A lower bound from overlapping impurity models for a 12-site piece of the triangular lattice in the attractive Hubbard model

The sites, with one orbital each, lie on a triangular grid:

 1   2
   3   4   5   6   7
         8       9
          10  11  12

The 17 nearest-neighbour bonds are 1–2–…–7, 10–11–12, 1–3, 2–4, 4–8, 5–8, 6–9, 7–9, 8–10, 9–11 and 9–12. The Hamiltonian is H = −t Σ hᵢⱼ + U Σ nᵢ↑nᵢ↓, where hᵢⱼ = Σσ (c†ᵢσ cⱼσ + h.c.) hops along a bond. Here t = 1 and U = −2, so energies are in units of t.

We bound E₀, the lowest energy of this finite lattice model with 10 electrons, by writing H as small impurity models plus free electrons.

Bounds are rounded outwards (lower ones down, upper ones up). Gaps and their percentages come from the printed numbers.

The one-electron levels are −2.995, −2.613, −1.670, −1.414, −0.190, 0.393, 0.781, 1, 1.345, 1.414, 1.949 and 2, so 10 free electrons close a shell below a gap of 0.583. The best determinant found gives −22.208 and a Lanczos vector of spin 0 over 627,264 determinants gives E₀ ≤ −22.801. The difference, 0.593, serves as the correlation energy.

Let P be the spin-summed density matrix of free electrons at a temperature τ. For τ = 0.5, the best of seven tried for single sites, the chemical potential is −0.14 and the occupations, each rounded from its full value, are 1.99 (×2), 1.91, 1.85, 1.05, 0.51, 0.27, 0.18, 0.10, 0.09 and 0.03 (×2). In P, site i is tied to just one other orbital, its bath fᵢ ∝ Σ Pᵢⱼcⱼ over j ≠ i. Since −2n↑n↓ = −(n − 1)² − (n − 1), we take from H, for each site, the two-orbital piece −(nᵢ − 1)² − vΣσ(c†ᵢσfᵢσ + h.c.) + a(nᵢ − 1) + b(Σσ f†ᵢσfᵢσ − 1), with fᵢ normalized. What remains has no interaction, and the lowest energies of all the parts add up to a lower bound, although the fᵢ overlap. A piece's lowest energy is taken over all electron numbers. Below, fᵢ is row i of 100P, rounded and without its smallest entries, for the first of the equivalent sites; v, a and b are tuned; and the slack is the piece's mean in the symmetry-averaged trial state less its bound.

sites | fᵢ ∝ | v | a | b | energy ≥ | slack
1 | 50c₂ + 50c₃ − 12c₅ − 11c₈ | 0.4 | −0.13 | −0.2 | −1.4518 | 0.094
2, 3 | 55c₃ + 50c₁ + 38c₄ − 5c₅ − 5c₈ − 5c₁₀ − 4c₆ | 0.64 | 0.04 | −0.23 | −1.9283 | 0.037
4 | 46c₅ + 44c₈ + 38c₂ + 38c₃ − 6c₇ − 4c₉ − 4c₁₁ + 3c₁₂ | 0.55 | −0.3 | −0.4 | −1.7182 | 0.106
5 | 50c₈ + 46c₄ + 44c₆ − 12c₁ − 11c₁₁ − 5c₂ − 5c₃ − 5c₁₂ | 0.48 | −0.26 | −0.32 | −1.5869 | 0.091
6 | 57c₇ + 44c₅ + 44c₉ − 12c₁₀ − 9c₁₁ − 8c₁₂ − 4c₂ − 4c₃ | 0.53 | −0.11 | −0.19 | −1.6788 | 0.067
7 | 57c₆ + 47c₉ − 9c₁₂ − 7c₁₁ − 6c₄ − 6c₈ − 5c₁₀ | 0.37 | −0.15 | −0.19 | −1.3963 | 0.084
8 | 52c₁₀ + 50c₅ + 44c₄ − 11c₁ − 11c₉ + 7c₁₁ − 6c₇ − 6c₁₂ − 5c₂ − 5c₃ | 0.53 | −0.05 | −0.12 | −1.6772 | 0.054
9 | 48c₁₂ + 47c₇ + 44c₆ + 43c₁₁ − 11c₈ − 4c₄ | 0.79 | −0.2 | −0.48 | −2.2001 | 0.049
10 | 52c₈ + 51c₁₁ − 12c₆ − 5c₂ − 5c₃ − 5c₇ | 0.47 | −0.33 | −0.24 | −1.5751 | 0.058
11 | 55c₁₂ + 51c₁₀ + 43c₉ − 11c₅ − 9c₆ − 7c₇ + 7c₈ − 4c₄ | 0.61 | −0.05 | −0.13 | −1.8239 | 0.047
12 | 55c₁₁ + 48c₉ − 9c₇ − 8c₆ − 6c₈ − 5c₅ + 3c₄ | 0.42 | −0.21 | −0.24 | −1.4790 | 0.073

The 12 pieces add up to at least −20.4439. H's one-body matrix less theirs has eigenvalues e = −0.780, −0.221, 0.220, 0.221, 0.223, 0.224, 0.231, 0.305, 0.729, 0.851, 1.282 and 1.395, and the remainder is Σ e(n − 1) over those orbitals, plus (U/2)(10 − 12) = 2. With 10 electrons Σ e(n − 1) is at least −5.355, so E₀ ≥ 2 − 5.355 − 20.4439 = −23.7989. The 12 pieces' slacks add up to 0.797, which is 80% of the 0.9979 between this and the upper bound. The pieces take so much hopping that the gap at the Fermi level shrinks from 0.583 to almost nothing in the remainder.

With P unrounded, τ sets how far the baths reach. A piece can also be a bond with its baths (orthogonalized to it and each other), any one-body terms and tuned shares of U. Each bound is found and verified in about 0.3 s for sites and 1.7 s for bonds, and gaps are shares of the correlation energy.

τ | neighbours' share of Σ Pᵢⱼ², i ≠ j | E₀ ≥ from 12 sites | gap | E₀ ≥ from 17 bonds | gap
0.1 | 88% | −24.050 | 211% | −23.144 | 58%
0.2 | 92% | −23.820 | 172% | −23.180 | 64%
0.3 | 94% | −23.785 | 166% | −23.216 | 70%
0.5 | 96% | −23.751 | 160% | −23.228 | 72%
0.7 | 98% | −23.799 | 168% | −23.236 | 73%
1 | 99% | −23.887 | 183% | −23.257 | 77%
2 | 99.9% | −24.077 | 215% | −23.321 | 88%

Without baths, the bounds and gaps are −27.767 (837%) for sites, −26.126 (561%) for bonds, −24.707 (321%) for triples and −23.685 (149%) for connected sets of four. At best, −23.144 ≤ E₀ ≤ −22.801. At other U, the best of those temperatures give:

U | best determinant | E₀ ≤ | τ | E₀ ≥ from sites | gap | τ | E₀ ≥ from bonds | gap
−0.5 | −18.8563 | −18.8948 | 0.1 | −18.9935 | 256% | 0.1 | −18.9248 | 78%
−1 | −19.957 | −20.110 | 0.1 | −20.474 | 238% | 0.1 | −20.208 | 64%
−4 | −27.299 | −29.211 | 1 | −31.064 | 97% | 1 | −29.935 | 38%
−8 | −43.518 | −45.281 | 2 | −47.369 | 118% | 2 | −45.984 | 40%